Consistent marginals for the spin-1 XXZ bond-alternating chain with a field along z

Each cell n ∈ ℤ has spins aₙ and bₙ of length 1 (ħ = 1), and

H = Σₙ [aˣₙbˣₙ + aʸₙbʸₙ + 2 aᶻₙbᶻₙ − 1.5 (bˣₙaˣₙ₊₁ + bʸₙaʸₙ₊₁) − 3 bᶻₙaᶻₙ₊₁ − aᶻₙ − bᶻₙ].

Bound the ground-state energy per cell, e, by requiring a cluster's density matrix to look translation invariant.

Gaps and percentages come from the printed, rounded numbers.

On the consecutive sites a₁, b₁, a₂, sharing each term equally among its copies gives

K = aˣ₁bˣ₁ + aʸ₁bʸ₁ + 2 aᶻ₁bᶻ₁ − (3/2) (bˣ₁aˣ₂ + bʸ₁aʸ₂) − 3 bᶻ₁aᶻ₂ − (1/2) (aᶻ₁ + aᶻ₂) − bᶻ₁,

whose translates add up to H. The lowest sectors of K begin at −4.247 for total Sᶻ = −1 (6 states), −3.679 for 0 (7), −6.19703 for 1 (6) and −4.797 for 2 (3). So e ≥ −6.198 (bounds are verified and rounded outwards). Averaged over translations, the true state has the same reduced density matrix (marginal) on a₁ and a₂, and minimizing ⟨K⟩ under that condition raises the bound to −5.154. To see what matters, each row below requires one more operator to have the same mean on all its copies in the cluster. Each was picked for its gain and simplicity, from up to 13 tried at that step.

operator | copies' means in the previous optimal density matrix | e ≥ | part of the full gain so far
aᶻₙ | −0.96, 1.00 | −5.221 | 94%
(aᶻₙ)² | 0.949, 0.994 | −5.154 | 100%

The multipliers of these conditions add terms that cancel between translates. Rounded, they give the certificate

K′ = aˣ₁bˣ₁ + aʸ₁bʸ₁ + 2 aᶻ₁bᶻ₁ − 1.5 (bˣ₁aˣ₂ + bʸ₁aʸ₂) − 3 bᶻ₁aᶻ₂ − aᶻ₁ − bᶻ₁ − 2.25 (aᶻ₁)² + 2.25 (aᶻ₂)².

On |1, 0, −1⟩, |1, −1, 0⟩, |0, 1, −1⟩, |0, 0, 0⟩, |0, −1, 1⟩, |−1, 1, 0⟩, |−1, 0, 1⟩ the matrix is [[−1, −1.5, 1, 0, 0, 0, 0], [−1.5, −4.25, 0, 1, 0, 0, 0], [1, 0, 4.25, −1.5, 0, 0, 0], [0, 1, −1.5, 0, −1.5, 1, 0], [0, 0, 0, −1.5, 6.25, 0, 1], [0, 0, 0, 1, 0, −4.25, −1.5], [0, 0, 0, 0, 1, −1.5, 1]]. The lowest sectors of K′ begin at −5.147 for total Sᶻ = −1, −5.190 for 0 and −5.158 for 1. So e ≥ −5.190. The last row's −5.154 uses the multipliers before rounding, in a separate certificate.

On a₁…a₃, equal shares give −5.5138, and equal marginals on a₁b₁a₂ and a₂b₂a₃ give −5.1350.

operator | copies' means in the previous optimal density matrix | e ≥ | part of the full gain so far
aᶻₙ | 0.94, −0.98, 1.00 | −5.1749 | 89%
(aᶻₙ)² | 0.953, 0.978, 0.999 | −5.1397 | 99%

Rounded, the multipliers of these conditions give

K″ = 0.5 (aˣ₁bˣ₁ + aʸ₁bʸ₁) + 0.5 (aˣ₂bˣ₂ + aʸ₂bʸ₂) + aᶻ₁bᶻ₁ + aᶻ₂bᶻ₂ − 0.75 (bˣ₁aˣ₂ + bʸ₁aʸ₂) − 0.75 (bˣ₂aˣ₃ + bʸ₂aʸ₃) − 1.5 bᶻ₁aᶻ₂ − 1.5 bᶻ₂aᶻ₃ − 0.5 aᶻ₁ − 0.5 aᶻ₂ − 0.5 bᶻ₁ − 0.5 bᶻ₂ − 1.1 (aᶻ₁)² − 0.1 (aᶻ₂)² + 1.2 (aᶻ₃)².

The lowest sectors of K″ begin at −5.139 for total Sᶻ = −1, −5.162301 for 0 and −5.141 for 1. So e ≥ −5.16231. The last row's −5.1397 uses the multipliers before rounding, and the full −5.1350 uses all the conditions, in separate certificates.

Matrix-product states of bond dimension χ give e ≤ −5.1278 (χ = 2), −5.13335 (χ = 4) and −5.13336 (χ = 8 to 32). The best product state found has −5.00000, so the correlation energy is about 0.13336. The table's three lower bounds impose no condition, equal means for the terms of H, and equal marginals. The gap from the third to −5.13336 is given relative to the correlation energy.

best cluster tried of each length | states | no condition | terms of H | marginals | gap | time
a₁b₁a₂ | 27 | −6.198 | −5.221 | −5.154 | 15% | 0.07 s
a₁…b₂ | 81 | −5.150 | −5.150 | −5.150 | 12% | 0.1 s
a₁…a₃ | 243 | −5.5138 | −5.1377 | −5.1350 | 1.2% | 0.3 s
b₁…a₄ | 729 | −5.843 | −5.1367 | −5.13369 | 0.25% | 2 s

Hence −5.13369 ≤ e ≤ −5.13336. The lower bound comes from the marginals on b₁…a₄, by a separate certificate that is not printed. On b₁…a₄, operators outside H close 90% of the gap left at −5.1367.

uncertified mean | optimum on 3 spins | on 6 | trial state
aˣₙbˣₙ + aʸₙbʸₙ | −0.326 | −0.270 | −0.268
aᶻₙbᶻₙ | −0.965 | −0.980 | −0.980
bˣₙaˣₙ₊₁ + bʸₙaʸₙ₊₁ | 0.038 | 0.012 | 0.012
bᶻₙaᶻₙ₊₁ | 0.944 | 0.962 | 0.962
aᶻₙ | 0.007 | 0.000 | 0.000
bᶻₙ | 0.001 | 0.000 | 0.000
(aᶻₙ)² | 0.972 | 0.981 | 0.981

The optimum has entropy 1.13 bits on a₁b₁a₂ but 1.16 on a₁, a drop that no translation-invariant state can have. On b₁…a₄ the drop is 0.16 bits.